The one-dimensional soft-Coulomb model of [Be–H]⁺

Four electrons on a continuous line repel by w(r) = 1/√(r² + 0.25), in atomic units. Fixed nuclei of charges 4 and 1 at x = −0.75 and 0.75 attract each with v(x) = −4/√((x + 0.75)² + 0.25) − 1/√((x − 0.75)² + 0.25). E is the lowest singlet, and E′ the lowest triplet. Nuclear repulsion is not included.

Bounds, including those on v and orbital energies, are rounded outwards (lower ones down, upper ones up). Gaps come from the printed numbers.

Cutting the line at ±11 with Neumann conditions can only lower E, and v ≥ −0.475 outside. With one, two, three or four electrons out there, their repulsion dropped and the rest bounded as below, the energy is at least −14.082 − 0.475 = −14.557, −11.775 − 2 × 0.475 = −12.725, −6.623 − 3 × 0.475 = −8.048 or −4 × 0.475 = −1.900. So a lower bound for |x| < 11 holds on the whole line, up to −14.557.

At the nuclei, v(−0.75) = −8 − 1/√2.5 = −8.632 and v(0.75) = −4/√2.5 − 2 = −4.530. Inside the cuts, orbitals 1 to 4 have energies of at least −6.623, −4.068, −2.826, −1.861. Dropping w gives E ≥ −2 × 6.623 − 2 × 4.068 = −21.382.

A preliminary trial state gives E ≤ −15.36. Bazley's inequality w ≥ P[P(w + c)⁻¹P]⁻¹P − c holds for any projection P and shift c > 0. If P keeps the orbital products with energy under the cutoff −15.36 + 6c, all others stay at or above −15.36, and a finite matrix gives the bound. Projected singly, the pairs in the orbitals (1,1,2,2), even or odd under exchange, would trade means for harmonic means:
pair | number | ⟨w⟩ | 1/⟨1/(w + 0.2)⟩ − 0.2
(1,1) even | 1 | 1.502 | 1.383
(1,2) odd | 3 | 1.052 − 0.168 ≈ 0.884 | 0.794
(1,2) even | 1 | 1.052 + 0.168 ≈ 1.220 | 1.038
(2,2) even | 1 | 1.088 | 0.855
First order is about −21.382 + 1.502 + 3 × 0.884 + 1.220 + 1.088 ≈ −14.920. The cutoff −14.16 keeps 102 singlets and gives −15.474. The best trial state's main configurations in the first eight orbitals have these uncertified weights.
orbitals | energy | in that matrix's lowest state | in the best trial state
(1,1,2,2) | −2 × 6.623 − 2 × 4.068 = −21.382 | 0.7888 | 0.7749
(1,1,2,4) | −2 × 6.623 − 4.068 − 1.861 = −19.175 | 0.1414 | 0.1488
(1,1,2,3) | −2 × 6.623 − 4.068 − 2.826 = −20.140 | 0.0349 | 0.0367
(1,1,3,3) | −2 × 6.623 − 2 × 2.826 = −18.898 | 0.0152 | 0.0155
(1,2,2,3) | −6.623 − 2 × 4.068 − 2.826 = −17.585 | 0.0135 | 0.0152
(1,1,3,4) | −2 × 6.623 − 2.826 − 1.861 = −17.933 | 0.0016 | 0.0018
(1,1,4,4) | −2 × 6.623 − 2 × 1.861 = −16.968 | 0.0013 | 0.0015
all others | – | 0.0033 | 0.0056

Rayleigh–Ritz with walls at ±11 gives upper bounds, and gaps are relative to w's effect, 6.01.
c | cutoff | Neumann states | lower | upper | gap | time
0.2 | −14.16 | 102 | −15.48 | −15.36 | 2.0% | 0.10 s
0.5 | −12.36 | 246 | −15.422 | −15.366 | 0.93% | 0.17 s
1 | −9.36 | 873 | −15.393 | −15.370 | 0.38% | 0.72 s
So −15.393 ≤ E ≤ −15.370. Removing electrons in turn (the least spin is lowest, by Lieb–Mattis) leaves [Be–H]²⁺ in [−14.0742, −14.0677], costing 1.2958 to 1.3253, then [Be–H]³⁺ in [−11.77452, −11.77430], costing 2.29318 to 2.29990, then [Be–H]⁴⁺ in [−6.62206, −6.62204], costing 5.15224 to 5.15248.

The same method encloses the other state.
state | bound without w (inside the cuts) | main orbitals and weight | lower | upper | minus E
lowest triplet | −20.140 | (1,1,2,3), 74% | −14.900 | −14.878 | [0.470, 0.515]

Moving the two nuclei gives:
distance | nuclear repulsion | that plus E | E′ − E
0.5 | 4w(0.5) = 5.6569 | [−11.099, −11.071] | [0.526, 0.597]
1 | 4w(1) = 3.5777 | [−12.510, −12.467] | [0.559, 0.640]
1.5 | 4w(1.5) = 2.5298 | [−12.864, −12.840] | [0.470, 0.515]
2 | 4w(2) = 1.9403 | [−12.909, −12.873] | [0.274, 0.364]
3 | 4w(3) = 1.3152 | [−12.814, −12.779] | [0.037, 0.125]
So along this path the total has a local minimum between 1.5 and 3.